Testing the textbook uncertainty estimate for a Coulomb-plus-quadratic potential in four dimensions

(a) A particle in four dimensions has H = −∇² + V with V = 9r² − 1/r (ħ²/2m = 1). E₀ is its lowest energy. The kinetic energy here is at least 4/⟨r²⟩. Let C be the minimum over s > 0 of F = 4/s² + V(s). Prove or refute the claim E₀ ≥ C.
(b) As in (a), with V = 9r² − 6/r.
(c) As in (a), with V = 9r² − 10/r.

Bounds, including those on C, are rounded outwards (lower ones down, upper ones up). Gaps and percentages come from the rounded numbers as printed.

(a) The ground state has no node, so work among radial states. Here ∇²ψ = ψ″ + 3ψ′/r, with weight r³.

Jensen's inequality would settle it if V were convex in r², but −1/r is concave in it. Here F = 9s² − 1/s + 4/s², and
  s²(F − 43/4) = 9s⁴ − 43s²/4 − s + 4 = (s − 4/5)²(9s² + 72s/5 + 1771/400) + (841/400)(s − 108/145)² ≥ 0
while F(4/5) = 144/25 − 5/4 + 25/4 = 269/25 = 10.76. So C is at most that, and at least 43/4 = 10.75.

The state ψ = e^(−a²r²/2) has ⟨rⁿ⁺²⟩/⟨rⁿ⟩ = (n + 4)/(2a²) and ⟨r⟩ = 3√π/(4a), and kinetic energy 2a². So ⟨H⟩ = 2a² + 18/a² − √π·a/2, which has a minimum near a = 1.79, and a = 7/4 gives E₀ ≤ 49/8 + 288/49 − 7√π/8 = 4705/392 − 7√π/8 < 10.452. That is less than C, so the claim is false.

A valid lower bound. For real W(r), integrating ‖ψ′ + Wψ‖² by parts gives H = A†A + U, with A = d/dr + W and U = V + div W − W², where div W = W′ + 3W/r (it is enough to treat ψ that vanish near r = 0). As A†A ≥ 0, E₀ ≥ inf U, and a number lies under U if the difference can be written with no negative term. With W = br + a, U = (9 − b²)r² − 2abr + 4b − a² + (3a − 1)/r, and inf U is largest near a = 0.333 and b = 2.80. For W = 14r/5 + 1/3,
  div W = 56/5 + 1/r and W² = 196r²/25 + 28r/15 + 1/9
  U = 29r²/25 − 28r/15 + 499/45
  U − 31/3 = 29r²/25 − 28r/15 + 34/45 = (29/25)(r − 70/87)² + 2/435 ≥ 0
so E₀ ≥ 31/3 > 10.333.

So 10.333 ≤ E₀ ≤ 10.452, a gap of 1.9% of the kinetic energy (6.42). Numerically (uncertified) E₀ ≈ 10.4311. On the same scale the lower bound misses it by 1.5%, and the upper by 0.33%. C ≈ 10.7592 lies above the numerical E₀ by 5.1% of that scale.

(b) Jensen's inequality would settle it if V were convex in r², but −6/r is concave in it. Here F = 9s² − 6/s + 4/s², and
  s²(F − 79/20) = 9s⁴ − 79s²/20 − 6s + 4 = (s − 2/3)²(9s² + 12s + 4) + (81/20)(s − 20/27)² ≥ 0
while F(2/3) = 4 − 9 + 9 = 4. So C is at most that, and at least 79/20 = 3.95.

The state ψ = e^(−a²r²/2) has ⟨rⁿ⁺²⟩/⟨rⁿ⟩ = (n + 4)/(2a²) and ⟨r⟩ = 3√π/(4a), and kinetic energy 2a². So ⟨H⟩ = 2a² + 18/a² − 3√π·a, which has a minimum near a = 2.19, and a = 2 gives E₀ ≤ 8 + 9/2 − 6√π = 25/2 − 6√π < 1.87. That is less than C, so the claim is false.

A valid lower bound. With W = kr + b + a/r, U = (9 − k²)r² − 2bkr − 2ak − b² + 4k + (−2ab + 3b − 6)/r + (2a − a²)/r², and inf U is largest near a = 0.0549, b = 1.65 and k = 2.26. For W = 9r/4 + 5/3 + 1/(20r),
  div W = 9 + 5/r + 1/(10r²) and W² = 81r²/16 + 15r/2 + 1081/360 + 1/(6r) + 1/(400r²)
  U = 63r²/16 − 15r/2 + 2159/360 − 7/(6r) + 39/(400r²)
  r²(U − 19/16) = 63r⁴/16 − 15r³/2 + 3463r²/720 − 7r/6 + 39/400 = (63/16)(r² − 20r/21 + 3/20)² + (115/2016)(r − 42/115)² + 191/147200 ≥ 0
so E₀ ≥ 19/16 > 1.18.

So 1.18 ≤ E₀ ≤ 1.87, a gap of 6.9% of the kinetic energy (10.0). Numerically (uncertified) E₀ ≈ 1.326. On the same scale the lower bound misses it by 1.5%, and the upper by 5.4%. C ≈ 3.988 lies above the numerical E₀ by 27% of that scale.

(c) Jensen's inequality would settle it if V were convex in r², but −10/r is concave in it. Here F = 9s² − 10/s + 4/s², and
  s²(F + 7/3) = 9s⁴ + 7s²/3 − 10s + 4 = 9(s² − 1/3)² + (25/3)(s − 3/5)² ≥ 0
while F(3/5) = 81/25 − 50/3 + 100/9 = −521/225 < −2.31. So C is at most that, and at least −7/3 > −2.34.

The state ψ = e^(−ar) has ⟨rⁿ⁺¹⟩/⟨rⁿ⟩ = (n + 4)/(2a), and kinetic energy a². So ⟨H⟩ = a² + 45/a² − 20a/3, which has a minimum near a = 4.02, and a = 4 gives E₀ ≤ 16 + 45/16 − 80/3 = −377/48 < −7.85. That is less than C, so the claim is false.

A valid lower bound. With W = kr + b + a/r, U = (9 − k²)r² − 2bkr − 2ak − b² + 4k + (−2ab + 3b − 10)/r + (2a − a²)/r², and inf U is largest near a = 0.0327, b = 3.07 and k = 1.59. For W = 3r/2 + 25/8 + 1/(40r),
  div W = 6 + 75/(8r) + 1/(20r²) and W² = 9r²/4 + 75r/8 + 3149/320 + 5/(32r) + 1/(1600r²)
  U = 27r²/4 − 75r/8 − 1229/320 − 25/(32r) + 79/(1600r²)
  r²(U + 329/40) = 27r⁴/4 − 75r³/8 + 1403r²/320 − 25r/32 + 79/1600 = (27/4)(r² − 25r/36 + 1/12)² + r²/240 + 1/400 ≥ 0
so E₀ ≥ −329/40 > −8.23.

So −8.23 ≤ E₀ ≤ −7.85, a gap of 2.4% of the kinetic energy (15.7). Numerically (uncertified) E₀ ≈ −8.039. On the same scale the lower bound misses it by 1.2%, and the upper by 1.2%. C ≈ −2.326 lies above the numerical E₀ by 36% of that scale.